Four electrons in a row of four wells, in one dimension

Four electrons (ħ = m = 1) move in the continuum on the whole line, in the potential v(x) = −4.5 exp(−(x + 3.75)²) − 4.5 exp(−(x + 1.25)²) − 4.5 exp(−(x − 1.25)²) − 4 exp(−(x − 3.75)²). They have the softened Coulomb repulsion w(r) = 0.5/√(r² + 0.25). E is the lowest singlet, and E′ the lowest triplet.

Bounds, including those on v and orbital energies, are rounded outwards (lower ones down, upper ones up). Gaps come from the printed numbers.

Cutting the line at ±8 with Neumann conditions can only lower E, and v ≥ −0.001 outside. With one, two, three or four electrons out there, their repulsion dropped and the rest bounded as below, the energy is at least −9.406 − 0.001 = −9.407, −6.555 − 2 × 0.001 = −6.557, −3.403 − 3 × 0.001 = −3.406 or −4 × 0.001 = −0.004. So a lower bound for |x| < 8 holds on the whole line, up to −9.407.

Inside the cuts, orbitals 1 to 4 have energies of at least −3.403, −3.288, −3.164, −2.823. Dropping w gives E ≥ −2 × 3.403 − 2 × 3.288 = −13.382.

A preliminary trial state gives E ≤ −11.9. Bazley's inequality w ≥ P[P(w + c)⁻¹P]⁻¹P − c holds for any projection P and shift c > 0. If P keeps the orbital products with energy under the cutoff −11.9 + 6c, all others stay at or above −11.9, and a finite matrix gives the bound. Projected singly, the pairs in the orbitals (1,1,2,2), even or odd under exchange, would trade means for harmonic means:
pair | number | ⟨w⟩ | 1/⟨1/(w + 0.1)⟩ − 0.1
(1,1) even | 1 | 0.404 | 0.280
(1,2) odd | 3 | 0.314 − 0.149 ≈ 0.165 | 0.148
(1,2) even | 1 | 0.314 + 0.149 ≈ 0.463 | 0.333
(2,2) even | 1 | 0.376 | 0.212
First order is about −13.382 + 0.404 + 3 × 0.165 + 0.463 + 0.376 ≈ −11.644. The cutoff −11.3 keeps 28 singlets and gives −11.945. The best trial state's main configurations in the first eight orbitals have these uncertified weights.
orbitals | energy | in that matrix's lowest state | in the best trial state
(1,1,2,2) | −2 × 3.403 − 2 × 3.288 = −13.382 | 0.4120 | 0.3546
(1,1,2,4) | −2 × 3.403 − 3.288 − 2.823 = −12.917 | 0.2641 | 0.2959
(1,2,2,4) | −3.403 − 2 × 3.288 − 2.823 = −12.802 | 0.0762 | 0.0830
(1,2,3,4) | −3.403 − 3.288 − 3.164 − 2.823 = −12.678 | 0.0424 | 0.0500
(1,2,3,3) | −3.403 − 3.288 − 2 × 3.164 = −13.019 | 0.0453 | 0.0478
(2,3,3,4) | −3.288 − 2 × 3.164 − 2.823 = −12.439 | 0.0375 | 0.0437
(1,2,2,3) | −3.403 − 2 × 3.288 − 3.164 = −13.143 | 0.0368 | 0.0322
all others | – | 0.0857 | 0.0928

Rayleigh–Ritz with walls at ±8 gives upper bounds, and gaps are relative to w's effect, 1.47.
c | cutoff | Neumann states | lower | upper | gap | time
0.1 | −11.3 | 28 | −11.945 | −11.902 | 2.9% | 40 ms
0.3 | −10.1 | 83 | −11.923 | −11.905 | 1.2% | 50 ms
0.5 | −8.9 | 202 | −11.9150 | −11.9070 | 0.54% | 90 ms
1 | −5.9 | 890 | −11.9100 | −11.9079 | 0.14% | 0.50 s
So −11.9100 ≤ E ≤ −11.9079. Removing electrons in turn (the least spin is lowest, by Lieb–Mattis) leaves three electrons in [−9.40480, −9.40432], costing 2.50310 to 2.50568, then two electrons in [−6.55467, −6.55466], costing 2.84965 to 2.85014, then one electron in [−3.40256, −3.40255], costing 3.15210 to 3.15212.

The same method encloses the other states.
state | bound without w (inside the cuts) | main orbitals and weight | lower | upper | minus E
lowest triplet | −13.258 | (1,1,2,3), 24% | −11.8612 | −11.8597 | [0.0467, 0.0503]
lowest quintet | −12.678 | (1,2,3,4), over 99% | −11.75271 | −11.75258 | [0.15519, 0.15742]
The ratio of the quintet's excitation energy to the triplet's lies in [3.08, 3.38].

Other repulsions give:
w | E | E′ − E
0.05/√(r² + 0.25) | [−13.20927, −13.20910] | [0.11216, 0.11247]
0.125/√(r² + 0.25) | [−12.96257, −12.96174] | [0.09894, 0.10137]
0.25/√(r² + 0.25) | [−12.5715, −12.5692] | [0.0819, 0.0884]
0.75/√(r² + 0.25) | [−11.3910, −11.3887] | [0.0264, 0.0306]